Consistent marginals for the spin-1 XX chain with a field along x

Each site n ∈ ℤ has a spin Sₙ of length 1 (ħ = 1), and

H = Σₙ [SˣₙSˣₙ₊₁ + SʸₙSʸₙ₊₁ − Sˣₙ].

Bound the ground-state energy per site, e, by requiring a cluster's density matrix to look translation invariant.

Gaps and percentages come from the printed, rounded numbers, unless stated otherwise.

On S₁S₂S₃, sharing each term equally among its copies gives

K = (1/2) (Sˣ₁Sˣ₂ + Sʸ₁Sʸ₂ + Sˣ₂Sˣ₃ + Sʸ₂Sʸ₃) − (1/3) (Sˣ₁ + Sˣ₂ + Sˣ₃),

whose translates add up to H. The lowest of the 27 levels of K is −1.4966. So e ≥ −1.497 (bounds are verified and rounded outwards). Averaged over translations, the true state has the same reduced density matrix (marginal) on S₁S₂ and S₂S₃, and minimizing ⟨K⟩ under that condition raises the bound to −1.247. To see what matters, each row below requires one more operator to have the same mean on all its copies in the cluster. Each was picked for its gain and simplicity, from up to 13 tried at that step. Any last rows that gained almost nothing are left out.

operator | copies' means in the previous optimal density matrix | e ≥ | part of the full gain so far | lost if only this row is dropped (from unrounded values)
Sˣₙ | 0.86, −0.74, 0.86 | −1.280 | 87% | 2%
(Sᶻₙ)² | 0.440, 0.494, 0.440 | −1.277 | 88% | 2%
(Sˣₙ)² | 0.665, 0.705, 0.665 | −1.272 | 90% | 0.4%
Sˣₙ(Sˣₙ₊₁)² | 0.052, 0.029 | −1.270 | 91% | 0.6%

The multipliers of these conditions add terms that cancel between translates. Rounded, they give the certificate

K′ = 0.5 (Sˣ₁Sˣ₂ + Sʸ₁Sʸ₂) + 0.5 (Sˣ₂Sˣ₃ + Sʸ₂Sʸ₃) − 0.3 Sˣ₁ − 0.45 Sˣ₂ − 0.25 Sˣ₃ − 0.1 (Sᶻ₁)² + 0.25 (Sᶻ₂)² − 0.15 (Sᶻ₃)² + 0.1 (Sˣ₂)² − 0.1 (Sˣ₃)² + 0.1 Sˣ₁(Sˣ₂)² − 0.1 Sˣ₂(Sˣ₃)².

The lowest of the 27 levels of K′ is −1.2704. So e ≥ −1.271. The last row's −1.270 uses the multipliers before rounding, and the full −1.247 uses all the conditions, in separate certificates.

Matrix-product states of bond dimension χ give e ≤ −1.12499 (χ = 2), −1.199 (χ = 4), −1.202 (χ = 8) and −1.203 (χ = 16 to 32). The best product state found has −1.1250, so the correlation energy is about 0.0780. The table's three lower bounds impose no condition, equal means for the terms of H, and equal marginals. The gap from the third to −1.203 is given relative to the correlation energy.

cluster | states | no condition | terms of H | marginals | gap | time
S₁S₂ | 9 | −1.425 | −1.425 | −1.425 | 285% | 0.02 s
S₁S₂S₃ | 27 | −1.497 | −1.280 | −1.247 | 56% | 0.03 s
S₁…S₄ | 81 | −1.278 | −1.234 | −1.223 | 26% | 0.1 s

Hence −1.223 ≤ e ≤ −1.203. The lower bound comes from the marginals on S₁…S₄, by a separate certificate that is not printed. On S₁…S₄, operators outside H close 35% of the gap left at −1.234.

uncertified mean | optimum on 3 spins | on 4 | trial state
SˣₙSˣₙ₊₁ + SʸₙSʸₙ₊₁ | −1.164 | −1.086 | −1.009
Sˣₙ | 0.083 | 0.137 | 0.194
(Sᶻₙ)² | 0.440 | 0.467 | 0.488
(Sˣₙ)² | 0.723 | 0.671 | 0.599
Sˣₙ(Sˣₙ₊₁)² | 0.054 | 0.057 | 0.078

The optimum has entropy under 0.01 bits on S₁S₂S₃ but 1.40 on S₁S₂, a drop that no translation-invariant state can have. On S₁…S₄ the drop is 1.4 bits.

With coefficient g on O = Sˣₙ, equal marginals within S₁…S₄ and freshly optimized trial states with χ ≤ 16 give:

g | e ≥ | e ≤ | product state | gap | ⟨O⟩ at the optimum | in the trial state
−0.25 | −1.175 | −1.120 | −1.008 | 49% | 0.018 | 0.036
−0.5 | −1.182 | −1.134 | −1.031 | 47% | 0.041 | 0.082
−1 | −1.223 | −1.203 | −1.1250 | 26% | 0.137 | 0.194
−1.5 | −1.3336 | −1.3307 | −1.2813 | 5.9% | 0.312 | 0.319
−2 | −1.5253 | −1.5235 | −1.5000 | 7.7% | 0.447 | 0.454